Lower bounds from spin-reflection positivity for a triangular prism in the attractive Hubbard model

The six sites have one orbital each, and the nine bonds are 1–2–3, 4–5–6, 1–3, 1–4, 2–5, 3–6 and 4–6. The Hamiltonian is H = −Σ tᵢⱼhᵢⱼ + U Σ nᵢ↑nᵢ↓, where hᵢⱼ = Σσ (c†ᵢσ cⱼσ + h.c.) hops along a bond. The hopping tᵢⱼ is 0.3 on 1–2, 1–3, 2–3, 4–5, 4–6 and 5–6, and 1 on the other bonds, with U = −3.

E(N) is the lowest energy of this finite lattice model with N electrons. We certify E(4) and its even neighbours.

Bounds are rounded outwards (lower ones down, upper ones up), unless marked ≈. Differences and percentages come from the printed numbers.

Every multiplet of 4 electrons has a state with two of each spin. Its amplitudes form a 15×15 matrix W, indexed by the up and down occupations a and b. H acts as L(W) = TW + WT + D∘W, where T is the one-body operator for two spinless fermions, ∘ multiplies entries and D(a, b) = −3a·b. So D is minus a Gram matrix.

Replacing a Hermitian W by |W| can't raise that term and changes no other, so some lowest state has W₀ ⪰ 0 (Lieb). If W ≻ 0 and L(W) ⪰ eW, then E(4) tr(W₀W) = tr(W₀L(W)) ≥ e tr(W₀W). This matrix form of Barta's bound needs only 15×15 factorizations for 225 amplitudes. The one-electron levels are −1.600, −0.700 (twice), 0.400 and 1.300 (twice). W = 1 has L(W) = 2T − 6, so the lowest two give e ≈ 2×(−2.300) − 6 = −10.600. The best determinant found gives −7.56501 and a converged Lanczos vector −8.26549. Errors below are measured from the latter, as shares of the correlation energy between the two, 0.70048.

The matrix exp(−βT) is a number-projected BCS state, and multiplying its entries by exp(−gD), a Gutzwiller factor, keeps it positive. With tr W² = 1 and δ = 10⁻⁷ added to the diagonal, the largest e and the Rayleigh quotient bracket E(4) (a dash is below −100):

β | g = 0 | g = 0.05 | g = 0.1 | g = 0.2 | g = 0.3
0.3 | [−9.09, −7.65] | [−9.25, −7.50] | [−9.4, −7.35] | [−9.7, −7.0] | [−9.9, −6.8]
0.5 | [−8.51, −8.05] | [−8.70, −7.98] | [−8.88, −7.86] | [−9.22, −7.56] | [−9.6, −7.2]
0.7 | [−14.5, −8.10] | [−9.6, −8.14] | [−8.52, −8.11] | [−8.90, −7.89] | [−9.23, −7.58]
1.5 | [–, −7.59] | [−27, −7.90] | [−14.6, −8.11] | [−8.54, −8.251] | [−8.68, −8.10]
3 | [–, −7.2] | [−38, −7.58] | [−19, −7.88] | [−10.6, −8.189] | [−10.8, −8.16]
10 | [–, −7.1] | [–, −7.49] | [–, −7.80] | [–, −8.14] | [–, −8.14]

The best lower bound here, at β = 0.5 and g = 0, errs by 35%, and the best upper bound, at β = 1.5 and g = 0.2, by 2.1%. Lanczos vectors grown from W = 1 needn't be positive, so δ is tuned for their lower bounds.

steps | least eigenvalue of W | δ | E(4) ≥ | error | E(4) ≤ | error
4 | 0.03 | 0.1 | −8.53 | 38% | −8.210 | 7.9%
8 | 0.01 | 0.001 | −8.2748 | 1.3% | −8.26546 | 0.0043%

After 14 Lanczos steps, W's eigenvalues begin 0.603, 0.603, 0.283, 0.250 and 0.192. With δ = 10⁻⁷ it proves −8.26550 ≤ E(4) ≤ −8.26549, in <0.01 s. Other sectors go the same way.

N | size of W | free electrons | E(N) ≥ | E(N) ≤ | E(N) − E(N − 2)
2 | 6 | −3.200 | −4.3783 | −4.3782 | –
4 | 15 | −4.600 | −8.2655 | −8.2654 | [−3.8873, −3.8871]
6 | 20 | −6.000 | −12.0436 | −12.0435 | [−3.7782, −3.7780]
8 | 15 | −5.200 | −14.3756 | −14.3755 | [−2.3321, −2.3319]

So at N = 4 the next pair costs 0.1089 to 0.1093 more than the last, against 0.000 for free electrons.